Weighted clusters for the mixed-spin (1/2, 1) Heisenberg model on a modulated diamond lattice, J = (1, 0.5)

Spins 1/2 (A and B sites) and 1 (C sites) sit on an infinite diamond lattice with a periodic pattern of couplings. Its 3D cell has four sites (A1, A2, B, C), and B(0,1,0) is B shifted by (0,1,0) cells. Each cell's eight bonds form two symmetry classes:
class 1, J₁ = 1: A1–B, A1–B(0,1,0), A2–B, A2–B(1,0,0) (making sheets)
class 2, J₂ = 0.5: A1–C, A1–C(−1,0,0), A2–C(0,0,−1), A2–C(0,−1,−1) (making sheets)
H = Σ J Sᵢ·Sⱼ counts each bond once, with ħ = 1. Bound the ground-state energy per site, e.

Bounds are rounded outwards (lower ones down, upper ones up). Unless stated otherwise, gaps and percentages come from the printed numbers.

Let c₁, c₂ be the means of ⟨S·S⟩ over each class. Then e = c₁ + 0.5 c₂. Adding angular momenta shows 4c₁ ≥ −3/2 on a four-arm star (B, A1, A2, A1(0,−1,0), A2(−1,0,0)) and 2c₁ + 2c₂ ≥ −2 on a four-arm star (A1, B, B(0,1,0), C, C(−1,0,0)). Multiplying by 0.125 and 0.25 and summing gives e ≥ −0.6875.

Any state bounds e from above. These repeat a unit along the given cell vectors, perhaps with commuting or disjoint gates on top, so that interval arithmetic can evaluate them on the infinite lattice.
optimized unit | repeated by | e ≤
four unentangled spins | (1,0,0) (0,1,0) (0,0,1) | −0.5 + 10⁻⁶
four spins with 8 commuting gates exp(−iθSᶻSᶻ), one a bond, in local axes | (1,0,0) (0,1,0) (0,0,1) | −0.6148
one 14-site and one 10-site cluster | (2,0,−1) (1,0,1) (0,2,0) | −0.5732
one 14-site and one 10-site cluster joined by six 4-site gates | (2,0,−1) (1,0,1) (0,2,0) | −0.6098

For Anderson's cluster bound, spread one cell's total couplings, 4 for c₁ and 2 for c₂, over the matching terms in a cluster, to make an operator W. Averaged over its symmetry copies, ⟨W⟩ = 4e in the ground state, so e ≥ λ/4 for its lowest eigenvalue λ. The weights can be tuned, and other terms added with weights that cancel over equivalent places, since neither changes that average. These are six of 46 clusters tried with tuned weights, each the best trade-off of bound and simplicity in its size range, except V, picked as a weaker contrast:
I, A1 with its four neighbours: A1, B, B(0,1,0), C, C(−1,0,0)
II, A1 with its four neighbours and two further sites: A1, B, B(0,1,0), C, C(−1,0,0), A2, A2(−1,0,0)
III, a class-1 bond with its six neighbours and one further site: A1, B, A1(0,−1,0), B(0,1,0), B(0,−1,0), A2, A2(−1,0,0), C, C(−1,0,0)
IV, a class-1 bond with its six neighbours and three further sites: A1, B, A1(0,−1,0), B(0,1,0), B(0,−1,0), A2, A2(−1,0,0), C, C(−1,0,0), B(1,0,0), B(−1,0,0)
V, C with its four neighbours and eight further sites: C, A1, A1(1,0,0), A2(0,0,1), A2(0,1,1), B, B(1,0,0), B(0,1,0), B(0,0,1), B(1,1,0), B(1,0,1), B(0,1,1), B(1,1,1)
VI, a class-1 bond with its six neighbours and six further sites: A1, B, A1(0,−1,0), B(0,1,0), A1(0,1,0), A2, A2(−1,0,0), C, C(−1,0,0), A1(1,0,0), A1(−1,0,0), B(1,0,0), B(−1,0,0), B(0,−1,0)

The table has certified lower bounds on e, with the number of free weights in brackets. The gap is from a row's best bound to the best trial state's energy, relative to that energy's magnitude, 0.6148.
cluster | sites | bonds by class | equal weights | tuned weights | added pair terms | added four-site terms | gap | seconds
I | 5 | 2+2 | −0.6914 | none free | none free | none free | 12% | <0.1
II | 7 | 4+2 | −0.7246 | −0.6836 (2) | −0.6806 (3) | −0.6806 (6) | 11% | 0.1
III | 9 | 6+2 | −0.7424 | −0.6758 (4) | −0.6708 (10) | −0.6708 (43) | 9.1% | 0.5
IV | 11 | 8+2 | −0.7697 | −0.6727 (5) | −0.6638 (18) | −0.6637 (166) | 8.0% | 37
V | 13 | 8+4 | −0.7194 | none free | −0.7080 (1) | −0.7079 (2) | 15% | 0.8
VI | 14 | 11+4 | −0.7926 | −0.6721 (8) | −0.6603 (30) | not run | 7.4% | 17
On VI, tuned weights close 68% of the gap from −0.7926 and added pair terms 6.6%. The 11 sites of IV beat the 13 of V by 0.0442.

Number the sites of IV from 1 to 11. Each row's terms share its weight evenly.
for | terms | equal weight | mean in a ground state of that W | tuned weight
c₁ | 1–2 | 0.5 | −0.180 | 1.56
c₁ | 1–4 | 0.5 | −0.253 | 1.22
c₁ | 2–3 | 0.5 | −0.299 | 0.35
c₁ | 2–6, 2–7 | 1 | −0.299 | 0.69
c₁ | 3–5 | 0.5 | −0.637 | 0.06
c₁ | 6–10, 7–11 | 1 | −0.637 | 0.12
c₂ | 1–8, 1–9 | 2 | −0.729 | 2
Equal weights let c₁ be −0.637 on 6–10 but −0.180 on the equivalent 1–2. Tuning gives these two terms the weights 0.060 and 1.6, and both means become −0.356 in a mixture of the tuned W's lowest states. For total Sᶻ = 1/2, 3/2, 5/2, 7/2, 9/2, W's lowest levels are −2.6907, −2.6907, −2.6907, −2.5744, −2.4047, and no other sector goes below the least of them. With these rounded weights, interval Cholesky factorization proves W ≥ −2.6908, so e ≥ −0.6727.

That optimum still tells apart operators that the lattice makes equivalent. Added terms equalize the sets (a), (b) and (c) in turn, each the best of up to four tried, using seven of the 13 further free weights.
set | added terms | mean just before its turn | weight
(a) | S·S on 1–10, 1–11 | −0.172 | 0.37
(a) | S·S on 3–10, 3–11 | −0.220 | −0.11
(a) | S·S on 4–6, 4–7 | −0.291 | −0.2
(a) | S·S on 5–6, 5–7 | −0.220 | −0.06
(b) | S·S on 1–5 | −0.175 | 0.21
(b) | S·S on 3–4 | −0.302 | −0.1
(b) | S·S on 6–11, 7–10 | −0.283 | −0.11
(c) | S·S on 2–8, 2–9 | 0.470 | 0.05
(c) | S·S on 4–8, 4–9 | 0.470 | 0.21
(c) | S·S on 8–10, 9–11 | 0.465 | −0.26
The seven earlier weights are now 1.64, 1.33, 0.32, 0.65, 0.01, 0.05, 2. With this rounding, W ≥ −2.6560, so e ≥ −0.6640, a gain of 0.0087. With unrounded weights, the three steps bring 60%, 38% and 2% of the gain. The table's −0.6638 comes from a separate certificate, with all 18 free weights tuned to seven decimals.

The best lower bound is the table's entry for VI with added pair terms, whose certificate isn't printed. So −0.6603 ≤ e ≤ −0.6148, which is 0.1148 to 0.1603 below the unentangled state's −0.5. Quantum Monte Carlo on 1536 sites at temperature 1/20 gives an uncertified −0.6265 ± 0.0001, 74% of the way from the lower bound to the upper.
uncertified mean | optimum of cluster VI | best trial state | difference × coefficient in e
c₁ | −0.3533 | −0.3233 | 0.0300
c₂ | −0.6140 | −0.5831 | 0.0155
The last column adds up to 0.0455, which is cluster VI's gap.

Retuning cluster IV, without added terms, at other values of J₂ gives these bounds, beside its uncertified means:
J₂ | e ≥ | c₁ | c₂
−0.1 | −0.4168 | −0.37 | 0.45
0.1 | −0.4274 | −0.37 | −0.58
0.3 | −0.5479 | −0.36 | −0.61
0.7 | −0.8011 | −0.35 | −0.65
0.9 | −0.9328 | −0.33 | −0.67
1.3 | −1.2048 | −0.30 | −0.70
Used as a trial state at another J₂, the original ground state has energy e + (c₂)(J₂ − 0.5), which can't be below that row's bound. Since e ≤ −0.6148, J₂ = 1.3 gives c₂ ≥ (−1.2048 + 0.6148)/0.8 ≥ −0.738 and J₂ = 0.1 gives c₂ ≤ (−0.4274 + 0.6148)/(−0.4) ≤ −0.468.